Anisotropic Rabi model: which of two sectors lies lower

A doublet (σz = ±1, σ₊ = σ₋† = |↑⟩⟨↓|) couples to an untruncated oscillator a. In units of a's quantum,
H = a†a + σz + (aσ₊ + a†σ₋) + 0.2(a†σ₊ + aσ₋).
E₁ is the lowest energy among the states that H connects to |0,↓⟩ (no quanta), and E₂ the same for |0,↑⟩. Enclose E₂ − E₁.

Bounds are rounded outwards (lower ones down, upper ones up), and pivots are rounded down. Gaps come from the printed numbers.

First sector. aσ₊ annihilates |0,↓⟩, and a†σ₊ and a†σ₋ alternately generate |0,↓⟩, |1,↑⟩, |2,↓⟩, |3,↑⟩, |4,↓⟩, …. In this chain d(n) = ⟨n|H|n⟩ and β(n) = ⟨n−1|H|n⟩², counting sites from 0.
|2j,↓⟩: d(2j) = 2j − 1, β(2j) = 2j.
|2j+1,↑⟩: d(2j+1) = (2j+1) + 1 = 2j + 2, β(2j+1) = 0.04(2j+1).
Thus d = −1, 2, 1, 4, 3, 6, 5, 8, … and β = 0, 0.04, 2, 0.12, 4, 0.2, 6, 0.28, ….

Second sector. aσ₋ annihilates |0,↑⟩, and a†σ₋ and a†σ₊ alternately generate |0,↑⟩, |1,↓⟩, |2,↑⟩, |3,↓⟩, |4,↑⟩, ….
|2j,↑⟩: d(2j) = 2j + 1, β(2j) = 0.04(2j).
|2j+1,↓⟩: d(2j+1) = (2j+1) − 1 = 2j, β(2j+1) = 2j+1.
Thus d = 1, 0, 3, 2, 5, 4, 7, 6, … and β = 0, 1, 0.08, 3, 0.16, 5, 0.24, 7, ….

In the first sector, ψ = (20, −2, 1) has Σψ² = 405 and Σdψ² = −400 + 8 + 1 = −391, and the links subtract 2(40√0.04 + 2√2) ≥ 21.65, so ⟨H⟩ ≤ (−391 − 21.65)/405 ≤ −1.018. For any weight q > 0, a link can lower the energy by at most qψ(n)² + (β/q)ψ(n−1)², by a completed square. So H ≥ diag R, with R(n) = d(n) − q(n) − β(n+1)/q(n+1) and q(0) = 0. In the second sector, q(2j) = 0.8(2j) and q(2j+1) = 0.8(2j+1) give
R(2j) = 2j + 1 − 0.8(2j) − 1.25 = 0.4j − 0.25,
R(2j+1) = 2j − 0.8(2j+1) − 0.05 = 0.4j − 0.85.
Beyond site 3, R(n) ≥ R(5) = −0.05 ≥ x = −0.643, so there the pivots of H − x, eliminated inwards by p(n) = d(n) − x − β(n+1)/p(n+1), are at least q(n). From q(4) = 3.2, rounding down:
p(3): 2.643 − 0.16/3.2 → 2.593
p(2): 3.643 − 3/2.593 → 2.486
p(1): 0.643 − 0.08/2.486 → 0.61
p(0): 1.643 − 1/0.61 → 0.003
All are positive, so E₂ ≥ −0.643 > −1.018 ≥ E₁.

Conversely, for E₂, ψ = (12, −20, 2, −1) has Σψ² = 549 and Σdψ² = 144 + 12 + 2 = 158, and the links subtract 2(240√1 + 40√0.08 + 2√3) ≥ 509.55, so ⟨H⟩ ≤ (158 − 509.55)/549 ≤ −0.64. For E₁, q(2j) = 0.8(2j) and q(2j+1) = 0.8(2j+1) give
R(2j) = 2j − 1 − 0.8(2j) − 0.05 = 0.4j − 1.05,
R(2j+1) = 2j + 2 − 0.8(2j+1) − 1.25 = 0.4j − 0.05.
Beyond site 3, R(n) ≥ R(4) = −0.25 ≥ x = −1.021, and from q(4) = 3.2:
p(3): 5.021 − 4/3.2 → 3.771
p(2): 2.021 − 0.12/3.771 → 1.989
p(1): 3.021 − 2/1.989 → 2.015
p(0): 0.021 − 0.04/2.015 → 0.001
Hence 0.375 ≤ E₂ − E₁ ≤ −0.64 + 1.021 = 0.381.

With more digits, and the two gaps' sum relative to the splitting of about 0.379:
last site kept | E₁ | E₂ | both gaps/splitting | decided | time
1 | [−1.0226, −1.0132] | [−0.655, −0.618] | 0.12 | yes | 5 ms
2 | [−1.01996, −1.01970] | [−0.6424, −0.6340] | 0.023 | yes | 6 ms
3 | [−1.019863, −1.019823] | [−0.64144, −0.64123] | 6.6e-4 | yes | 7 ms
4 | [−1.01985309, −1.01985262] | [−0.641377, −0.641343] | 9.1e-5 | yes | 6 ms
So 0.378475 ≤ E₂ − E₁ ≤ 0.378511 from the last row, against 1 without the coupling. The last row's upper states have ⟨a†a⟩ ≈ 0.0197 and ⟨σz⟩ ≈ −0.981, against ⟨a†a⟩ ≈ 0.750 and ⟨σz⟩ ≈ −0.447 (uncertified).

With the couplings scaled by λ:
λ | E₂ − E₁
0.25 | [0.940, 0.941]
0.5 | [0.790, 0.791]
0.75 | [0.594, 0.595]
1 | [0.378, 0.379]
1.25 | [0.157, 0.158]
1.5 | [−0.0391, −0.0390]
2 | [−0.0978, −0.0977]
Both levels are continuous in λ, so they cross between λ = 1.25 and 1.5.